Ground-state phase diagram of the 3-state Potts model on the stacked triangular lattice

The infinite stacked triangular lattice consists of the integer points (x, y, z), with metric R² = x² + xy + y² + 2z². Each site has one of 3 colours s, and H = Σ J δ(sᵢ, sⱼ), counting each pair once, with couplings labelled by symmetry class.

class | R² | example | pairs per site
1 | 1 | (0,0,0) to (1,0,0) | 3
2 | 2 | (0,0,0) to (0,0,1) | 1
5 | 5 | (0,0,0) to (1,1,1) | 6

Bound the ground-state energy per site, E₀, for all real J₁, J₂ and J₅.

With spatial averages P = ⟨δ(sᵢ, sⱼ)⟩, the energy per site is E = 3J₁P₁ + J₂P₂ + 6J₅P₅. An inequality that holds in every state of a small cluster can be averaged over all the cluster's symmetry images. That makes it a linear constraint on these moments in any configuration, periodic or not. Below, a, b, c, … are the values on a cluster's sites, in order, and brackets give the classes of their pairs.

On the tetrahedron a (1,1,0), b (1,0,0), c (0,0,0), d (0,0,1) [ab, bc in class 1; cd in 2; da in 5], one of a = b, b = c, c = d, d ≠ a must fail. Their failure rates obey 2(1 − P₁) + (1 − P₂) + (P₅) ≥ 1, or L₁ = 2 − 2P₁ − P₂ + P₅ ≥ 0.
On the tetrahedron a (0,0,0), b (1,0,0), c (1,1,0), d (0,0,1) [ab, bc in 1; da in 2; cd in 5], one of a = b, b = c, c = d, d ≠ a must fail. Their failure rates obey 2(1 − P₁) + (1 − P₅) + (P₂) ≥ 1, or L₂ = 2 − 2P₁ + P₂ − P₅ ≥ 0.
On the tetrahedron a (0,0,0), b (2,−1,1), c (1,1,0), d (0,0,1) [da in 2; ab, bc, cd in 5], one of a = b, b = c, c = d, d ≠ a must fail. Their failure rates obey 3(1 − P₅) + (P₂) ≥ 1, or L₃ = 2 + P₂ − 3P₅ ≥ 0.
On a (0,0,0), b (1,0,0), c (0,1,0), d (1,1,0), e (0,0,1), with [ab] for δ(a, b), add these lines, whose means follow the arrows:
  [ab] + [ac] + [bc] + [bd] + [cd] → 5P₁
  −[ae] → −P₂
  [de] → P₅
Over 3⁵ states the least sum is 0, so L₄ = 5P₁ − P₂ + P₅ ≥ 0.
On a (0,0,−1), b (2,−1,0), c (0,0,0), d (1,0,0), e (1,1,0), f (0,0,1), add:
  −4([bd] + [cd] + [de]) → −12P₁
  −4([ac] + [cf]) → −8P₂
  3([ab] + [ae] + [bf] + [ef]) → 12P₅
  4[be] − 2([bc] + [ce]) → 0, in a further class 3′, with R² = 3
Over 3⁶ states the least sum is −12, so L₅ = 3 − 3P₁ − 2P₂ + 3P₅ ≥ 0.
On a (0,0,0), b (1,0,0), c (−1,1,0), d (0,1,0), e (1,1,0), f (0,0,1), g (1,0,1), add:
  [ab] + [ac] + [ad] + [bd] + [be] + [cd] + [de] + [fg] → 8P₁
  [af] + [bg] → 2P₂
  −([cg] + [ef]) → −2P₅
Over 3⁷ states the least sum is 0, so L₆ = 4P₁ + P₂ − P₅ ≥ 0.
On a (1,−1,0), b (0,0,0), c (1,0,0), d (2,0,0), e (0,1,0), f (1,1,0), g (0,1,1), add:
  4[ce] + 3([ac] + [cd]) + [ab] + [bc] + [be] + [cf] + [df] + [ef] → 16P₁
  −4[eg] → −4P₂
  4([ag] + [dg]) → 8P₅
  2[ad] − ([ae] + [de]) → 0, in class 3′
Over 3⁷ states the least sum is 0, so L₇ = 4P₁ − P₂ + 2P₅ ≥ 0.
On a (1,−1,0), b (2,−1,0), c (0,0,0), d (1,0,0), e (2,0,0), f (0,1,0), g (1,1,0), k (0,0,1), l (0,1,1), add:
  4([ad] + [bd] + [de] + [dg]) + 3([cd] + [df]) + [cf] + [kl] → 24P₁
  −5([ck] + [fl]) → −10P₂
  6([al] + [bk] + [el] + [gk]) → 24P₅
  [dk] + [dl] − ([cl] + [fk]) → 0, in a further class 3, with R² = 3
  4([ae] + [bg]) − 2([af] + [bc] + [cg] + [ef]) → 0, in class 3′
Over 3⁹ states the least sum is −2, so L₈ = 1 + 12P₁ − 5P₂ + 12P₅ ≥ 0.
On a (0,0,−1), b (1,1,−1), c (2,−1,0), d (0,0,0), e (1,0,0), f (0,1,0), g (1,1,0), k (−1,2,0), l (0,0,1), m (1,1,1), add:
  2([ce] + [de] + [df] + [ef] + [eg] + [fg] + [fk]) → 14P₁
  −([ad] + [bg] + [dl] + [gm]) → −4P₂
  [ac] + [ag] + [ak] + [bc] + [bd] + [bk] + [cl] + [cm] + [dm] + [gl] + [kl] + [km] → 12P₅
Over 3¹⁰ states the least sum is 0, so L₉ = 7P₁ − 2P₂ + 6P₅ ≥ 0.

These, with the obvious P₂ ≥ 0, 1 − P₂ ≥ 0 and P₅ ≥ 0, enclose a polytope with 11 vertices. As E is linear, its least value at a vertex bounds E₀ from below.

vertex | k with Lₖ = 0 | P₁ | P₂ | P₅ | E
I | 1, 2, 3 | 1 | 1 | 1 | 3J₁ + J₂ + 6J₅
II | 1, 2, 5 | 1 | 0 | 0 | 3J₁
III | 5, 8 | 1/3 | 1 | 0 | J₁ + J₂
IV | 3, 4, 6 | 0 | 1 | 1 | J₂ + 6J₅
V | 4, 6, 7, 9 | 0 | 0 | 0 | 0
VI | 1, 5 | 2/3 | 1 | 1/3 | 2J₁ + J₂ + 2J₅
VII | 2, 3 | 2/3 | 0 | 2/3 | 2J₁ + 4J₅
VIII | 4, 7, 8 | 1/6 | 1 | 1/6 | (J₁ + 2J₂ + 2J₅)/2
IX | 3, 6 | 1/6 | 0 | 2/3 | (J₁ + 8J₅)/2
X | 8, 9 | 2/11 | 7/11 | 0 | (6J₁ + 7J₂)/11
XI | 7, 8, 9 | 1/7 | 5/7 | 1/14 | (3J₁ + 5J₂ + 3J₅)/7

Periodic structures realize these:
I: colour 1 everywhere.
II: colour 1 where z ≡ 0 mod 2; otherwise colour 2 (2-site cell).
III: colour 1 where y ≡ 0 mod 3; colour 2 for 1; otherwise colour 3 (3-site cell).
IV: colour 1 where x − y ≡ 0 mod 3; colour 2 for 2; otherwise colour 3 (3-site cell).
V: colour 1 where x − y − z ≡ 0 mod 3; colour 2 for 2; otherwise colour 3 (3-site cell).
VI: colour 1 where y ≡ 0, 1 mod 4; otherwise colour 2 (4-site cell).
VII: colour 1 where y + 2z ≡ 0, 1 mod 4; otherwise colour 2 (4-site cell).
VIII: colour 1 at (0,0,0); colour 2 at (1,1,0); otherwise colour 3, with periods (0,0,1), (2,0,0), (0,2,0) (4-site cell).
IX: colour 1 where 5x + y + 6z ≡ 0, 1, 3, 10 mod 12; colour 2 for 6, 8, 9, 11; otherwise colour 3 (12-site cell).

No structure was found for X or XI, so the bounds do not meet everywhere. At J₁ = 23, J₂ = −24, J₅ = 10, for example, XI and VIII give −3 ≤ E₀ ≤ −5/2, a gap of 0.47% of the range of the realized vertices' energies, −5/2 to 105. A realized vertex is a ground state wherever no adjacent vertex (in brackets) is lower, for example:
III: 2J₁ ≥ J₂ (II), J₁ + 2J₅ ≥ 0 (VI), 2J₅ ≥ J₁ (VIII), 5J₁ + 4J₂ ≤ 0 (X).
IV: J₁ ≥ 0 (I), J₂ + 6J₅ ≤ 0 (V), J₁ ≥ 10J₅ (VIII), J₁ ≥ 2J₂ + 4J₅ (IX).
V: J₁ ≥ 0 (II), J₂ + 6J₅ ≥ 0 (IV), J₁ + 2J₂ + 2J₅ ≥ 0 (VIII), J₁ + 8J₅ ≥ 0 (IX), 6J₁ + 7J₂ ≥ 0 (X), 3J₁ + 5J₂ + 3J₅ ≥ 0 (XI).
VI: J₁ + 4J₅ ≥ 0 (I), J₁ ≥ J₂ + 2J₅ (II), J₁ + 2J₅ ≤ 0 (III).
VII: J₁ + J₂ + 2J₅ ≥ 0 (I), J₁ ≥ 4J₅ (II), J₁ ≤ 0 (IX).
VIII: J₁ ≥ 2J₅ (III), 10J₅ ≥ J₁ (IV), J₁ + 2J₂ + 2J₅ ≤ 0 (V), J₁ + 4J₂ + 8J₅ ≤ 0 (XI).
IX: 2J₂ + 4J₅ ≥ J₁ (IV), J₁ + 8J₅ ≤ 0 (V), J₁ ≥ 0 (VII).

The last table starts from the box in which each moment has its own range, and admits the Lₖ by cluster size. It counts the region's vertices and those that a structure realizes. The searches whose results were kept took 0.5 s.

inequalities | vertices | realized | relative volume
none | 8 | 4 | 1.54
up to 4 sites | 8 | 5 | 1.10
up to 5 sites | 8 | 5 | 1.05
up to 6 sites | 9 | 7 | 1.03
up to 7 sites | 10 | 9 | 1.002
up to 9 sites | 10 | 9 | 1.0002
up to 10 sites | 11 | 9 | 1.0000